A band-filling lower bound for the infinite-U Hubbard model on the trellis lattice at n = 1/2

Spin-½ electrons move on an infinite two-dimensional lattice with sites A and B in each cell, and the operators c are projected so that no site is doubly occupied. Each cell's bonds, with the far end's cell offset in brackets, are of three types:
  α (legs): A–A(1,0), B–B(1,0), with t = −1
  β (rungs): A–B, with t = −0.5
  γ (between ladders): B–A(0,1), B–A(1,1), with t = −0.25
Each site has five bonds.

  H = −Σ_bonds t T_ij,

with T_ij = Σ_σ (c†_iσ c_jσ + h.c.) and n_i = n_i↑ + n_i↓. There are n = 1/2 electrons per site, or 1 per cell, and e is the ground-state energy per site. How well does Pauli's principle for the projected operators bound e?

Bounds are rounded outwards (lower ones down, upper ones up), and a tiny safety margin can shift even round values. Gaps and percentages come from the printed numbers.

All sites are equivalent, so a ground state averaged over lattice symmetries and spin rotations has ⟨n_iσ⟩ = 1/4. The projected operators obey {c_iσ, c†_jσ} = δ_ij (1 − n_i,−σ), so a level ε of the hopping matrix holds at most 3/4 of an electron of each spin. For any μ,
  e ≥ 0.5μ + 2 avg f(ε), with f = min(0, τ) and τ = (3/4)(ε − μ),
where avg is the mean over the levels.

At wave vector k the levels solve ε² − (4 cos k₁)ε + 1.625 − 0.125 cos k₁ − 0.25 cos k₂ + 2 cos 2k₁ − 0.25 cos(k₁ + k₂) = 0. Let w sum the products of t over the walks of j steps from A to each site. By j:
    1: −1 on A(−1,0), A(1,0); −0.5 on B; −0.25 on B(−1,−1), B(0,−1). Σw² = 2.375.
    2: 2.375 on A; 1 on A(−2,0), B(−1,0), B(1,0), A(2,0); 0.5 on B(−2,−1), B(−1,−1), B(0,−1), B(1,−1); 0.125 on A(−1,−1), A(0,−1), A(0,1), A(1,1); 0.0625 on A(−1,0), A(1,0). Σw² = 1371/128.
The moment M_j = avg ε^j is (−1)^j w at the start, and M_2j = Σw². These and longer walks give M_1 = 0, M_2 = 2.375, M_3 = 0.375, M_4 = 1371/128, M_5 = 4.53125, M_6 ≈ 60.339, M_7 ≈ 43.692 and M_8 ≈ 379.50. Numbers marked ≈ are rounded from exact fractions, which the later steps use.

A site's |t| add up to 3, so x = ε/3 lies in [−1, 1], and any polynomial p(x) ≤ f there gives a bound. It suffices that p ≤ 0 and p ≤ τ, which exact root isolation confirms. The mean of x^j is M_j/3^j, shown rounded where it is long.
  μ = −0.6: τ = 0.75ε + 0.45, p = −1.021x² + 0.716x − 0.127, and −0.3 + 2(−0.127 − 1.021 × 19/72) gives e ≥ −1.0929.
  μ = −1.2: τ = 0.75ε + 0.9, p = −0.496x⁴ + 0.869x³ − 0.453x² + 0.064x − 0.004, and −0.6 + 2(−0.004 − 0.453 × 19/72 + 0.869 × 1/72 − 0.496 × 0.13223) gives e ≥ −0.9542.
  μ = −1: τ = 0.75ε + 0.75, p = 0.759x⁶ − 0.842x⁵ − 0.903x⁴ + 1.535x³ − 0.604x² + 0.056x − 0.004, and −0.5 + 2(−0.004 − 0.604 × 19/72 + 1.535 × 1/72 − 0.903 × 0.13223 − 0.842 × 0.018647 + 0.759 × 0.082769) gives e ≥ −0.9288.
For the last, with each entry rounded from its exact value:
ε | τ | f | p
−3 | −1.500 | −1.500 | −1.501
−2.25 | −0.938 | −0.938 | −0.984
−1.5 | −0.375 | −0.375 | −0.393
−0.75 | 0.188 | 0 | −0.082
0 | 0.750 | 0 | −0.004
0.75 | 1.313 | 0 | −0.008
1.5 | 1.875 | 0 | −0.006
2.25 | 2.438 | 0 | −0.005
3 | 3.000 | 0 | −0.003

Upper bounds come from trial states. Uncorrelated sites, filled at random, have energy 0. A Fermi sea with one fixed spin direction on each site (a net spin of 0.25 per site) gives e ≤ −0.6667. Separate strips holding 4/5 of the bonds, in matrix-product states of bond dimension 120, give e ≤ −0.6716. A gap is the distance from a lower bound to −0.6716, relative to the energy 0.6716 gained over the uncorrelated sites.

Higher degrees use longer walks:
highest degree allowed | μ | lower bound | gap | seconds
2 | −0.6 | −1.0929 | 63% | 0.1
4 | −1.2 | −0.9542 | 42% | <0.1
6 | −1 | −0.9288 | 38% | 0.1
8 | −0.9 | −0.8986 | 34% | 0.1
12 | −1.01 | −0.8860 | 32% | 0.2
16 | −1.01 | −0.8795 | 31% | 0.2
24 | −0.97 | −0.8754 | 30% | 0.5

Without the projection, the degree-24 bound on the free band is −0.9719, a gap of 45%. The table's last row closes 32% of that.

Anderson's bound instead spreads one cell of H − μN over equivalent terms of an operator h on the sites B00 A01 B10 A11 B11 A21, numbered from 1, and takes its lowest level over all particle numbers. Sites are named by position, so B10 is site B of cell (1,0). The best weights, at μ = −0.27, round to
  h = 2(T_24 + T_46)/2 + 0.5 T_45 + 0.21(T_12 + T_36)/2 + 0.29(T_14 + T_34)/2 + 0.03(n_1 + n_3)/2 + 0.24(n_2 + n_6)/2 + 0.14 n_4 + 0.13 n_5.
With 0, 1, 2, … electrons the lowest levels are about 0.00, −1.37, −1.437, −1.441, −1.443, −1.12, 0.54. The proved minimum gives e ≥ [−1.4426 − 0.27]/2 = −0.8563. A separate certificate, not shown, has less rounded coefficients, and its own minimum over all particle numbers gives −0.8549.
Below, n varies, and new upper bounds are from mean-field states.
n | no projection | degree 24 | cluster | upper bound
1/8 | −0.3086 | −0.3077 | −0.3145 | −0.2893
1/4 | −0.5808 | −0.5665 | −0.6290 | −0.4829
1/2 | −0.9719 | −0.8754 | −0.8549 | −0.6716
3/4 | −1.2391 | −0.8048 | −0.6531 | −0.5058
7/8 | −1.3126 | −0.5319 | −0.3751 | −0.3086
The cluster beats the degree-24 bound at n = 1/2, 3/4 and 7/8.

Result: −0.8549 ≤ e ≤ −0.6716, a gap of 27%. The lower bound comes from the separate certificate for the cluster.